Density-matrix conditions for an acyclic C₁₁H₁₃ non-Kekulé triradical in the Hubbard model

The molecule is C₁₁H₁₃, with the SMILES [CH2]C(=C)C(C=C([CH2])[CH2])=CC=C. Its 11 carbons, numbered in that order, have one π orbital each, and the 10 bonds are 1–2–3, 4–5–6–7, 9–10–11, 2–4, 4–9 and 6–8. The Hamiltonian is H = −t Σ hᵢⱼ + U Σ nᵢ↑nᵢ↓, where hᵢⱼ = Σσ (c†ᵢσ cⱼσ + h.c.) hops along a bond. Here t = 1 and U = 4, so energies are in units of t.

We bound E₀, the lowest energy of this finite lattice model with 11 π electrons and any spin, by minimizing ⟨H⟩ under conditions that every two-electron density matrix obeys. The dual solutions are verified in interval arithmetic.

Bounds are rounded outwards (lower ones down, upper ones up, after a tiny safety margin that can shift even round values). Gaps, gains and their percentages come from the printed numbers.

The Hückel levels are ±2.168, ±1.662, ±1.414, ±0.735 and 0 (three times), so 11 free electrons leave an open shell, with three in the three orbitals at 0. The best determinant found gives E₀ ≤ −4.627 and a Lanczos vector of spin 1/2 over 213,444 determinants gives E₀ ≤ −5.529, a correlation energy of 0.902.

Averaged over spin rotations and the four permutations of the atoms that preserve H, the one- and two-electron density matrices have 2023 distinct entries, which fix ⟨H⟩ and are tied by ⟨Σnᵢ⟩ = 11 and ⟨c†c(Σnᵢ − 11)⟩ = 0. Condition D asks for ⟨A†A⟩ ≥ 0 for every combination A of products cc, which gives blocks of 66 singlet and 55 triplet pairs. Alone, it lets all 55 electron pairs take the ground state of two electrons with the one-body terms divided by 10. That energy is at least −0.3892 for a singlet and −0.3830 for a triplet, so E₀ ≥ 55×(−0.3892) = −21.4060. This puts 8.77 electrons in one orbital.

Q does the same for c†c†, and G for c†c less a constant, with 121 charge and 121 spin operators. T1 and T2 ask for ⟨A†A + AA†⟩ ≥ 0 with A made of ccc or of c†cc, in which three-electron terms cancel. Here their terms lie on at most two atoms or on one of the 12 connected triples. Symmetry splits the blocks further.

conditions | largest block | seconds | E₀ ≥ | gap/correlation energy
DQ | 47 | 4.6 | −8.231 | 300%
DG | 83 | 13 | −6.020 | 54%
DQG | 83 | 14 | −5.956 | 47%
DQG + T1 | 92 | 18 | −5.798 | 30%
DQG + T2 terms within a bond | 83 | 14 | −5.956 | 47%
DQG + T2 terms on any two atoms | 231 | 25 | −5.770 | 27%
DQG + T1 + T2 | 285 | 39 | −5.691 | 18%
DQG at Sᶻ = ½, without the spin average | 165 | 180 | −5.940 | 46%

The optima found violate the missing conditions by these lowest eigenvalues, for A with a unit vector of coefficients over distinct products of spin orbitals.

optimum | Q (singlet, triplet) | G (charge, spin) | T1 (spin ½, 3/2) | T2 (spin ½, 3/2)
D | −4.3, −4.3 | −17, −39 | −3.4, −2.6 | −21, −20
DQ | imposed | −0.78, −0.57 | −0.12, −0.068 | −0.75, −0.71
DG | −0.056, −0.012 | imposed | −0.058, −0.030 | −0.080, −0.038
DQG | imposed | imposed | −0.019, −0.029 | −0.041, −0.041
DQG + T1 | imposed | imposed | imposed | −0.083, −0.026

A most violated T2 operator at the DQG optimum has 0%, 15% and 85% of its weight on one, two and three atoms. Of the 0.265 that T1 and T2 gain together, T1 alone brings 60% and T2 within bonds 0%. Taking one block out of DQG lowers its unrounded bound by 0.384 for G's spin block, 0.156 for G's charge block, 0.060 for D's singlets and 0.060 for Q's singlets, and by under 0.001 for D's triplets or Q's triplets. Some of the uncertified optimal moments compare with the symmetry-averaged trial state's as follows.

moment | DQ | DQG | all five | trial state
⟨n₁↑n₁↓⟩ | 0.035 | 0.054 | 0.055 | 0.057
⟨n₂↑n₂↓⟩ | 0.058 | 0.109 | 0.119 | 0.120
⟨n₄↑n₄↓⟩ | 0.058 | 0.109 | 0.118 | 0.121
⟨n₅↑n₅↓⟩ | 0.045 | 0.079 | 0.089 | 0.091
⟨n₆↑n₆↓⟩ | 0.061 | 0.112 | 0.122 | 0.121
⟨h₁₂⟩ | 1.149 | 0.987 | 0.980 | 0.992
⟨h₂₄⟩ | 0.550 | 0.707 | 0.714 | 0.655
⟨h₄₅⟩ | 1.151 | 0.966 | 0.981 | 0.967
⟨h₄₉⟩ | 1.001 | 0.940 | 0.947 | 0.938
⟨h₅₆⟩ | 0.718 | 0.824 | 0.821 | 0.768
⟨S₁·S₂⟩ | −0.921 | −0.368 | −0.352 | −0.348
⟨S₂·S₄⟩ | −0.198 | −0.173 | −0.156 | −0.138
⟨S₄·S₅⟩ | −0.861 | −0.312 | −0.309 | −0.309
⟨S₄·S₉⟩ | −0.689 | −0.305 | −0.296 | −0.294
natural occupation 5 | 1.000 | 1.000 | 1.000 | 1.000
natural occupation 6 | 1.000 | 1.000 | 0.999 | 1.000
natural occupation 7 | 1.000 | 1.000 | 0.998 | 1.000

As U varies, the first three rungs give these lower bounds.

U | best determinant | trial spin | E₀ ≤ | DQ | DG | DQG | last gap/correlation energy
−4 | −25.478 | 1/2 | −26.659 | −220.001 | −28.072 | −27.956 | 110%
1 | −9.612 | 1/2 | −9.769 | −10.406 | −9.858 | −9.842 | 46%
2 | −7.486 | 1/2 | −7.996 | −9.476 | −8.247 | −8.203 | 41%
4 | −4.627 | 1/2 | −5.529 | −8.231 | −6.020 | −5.956 | 47%
8 | −2.453 | 1/2 | −3.184 | −6.714 | −3.760 | −3.713 | 72%
16 | −1.244 | 1/2 | −1.662 | −5.057 | −2.094 | −2.078 | 100%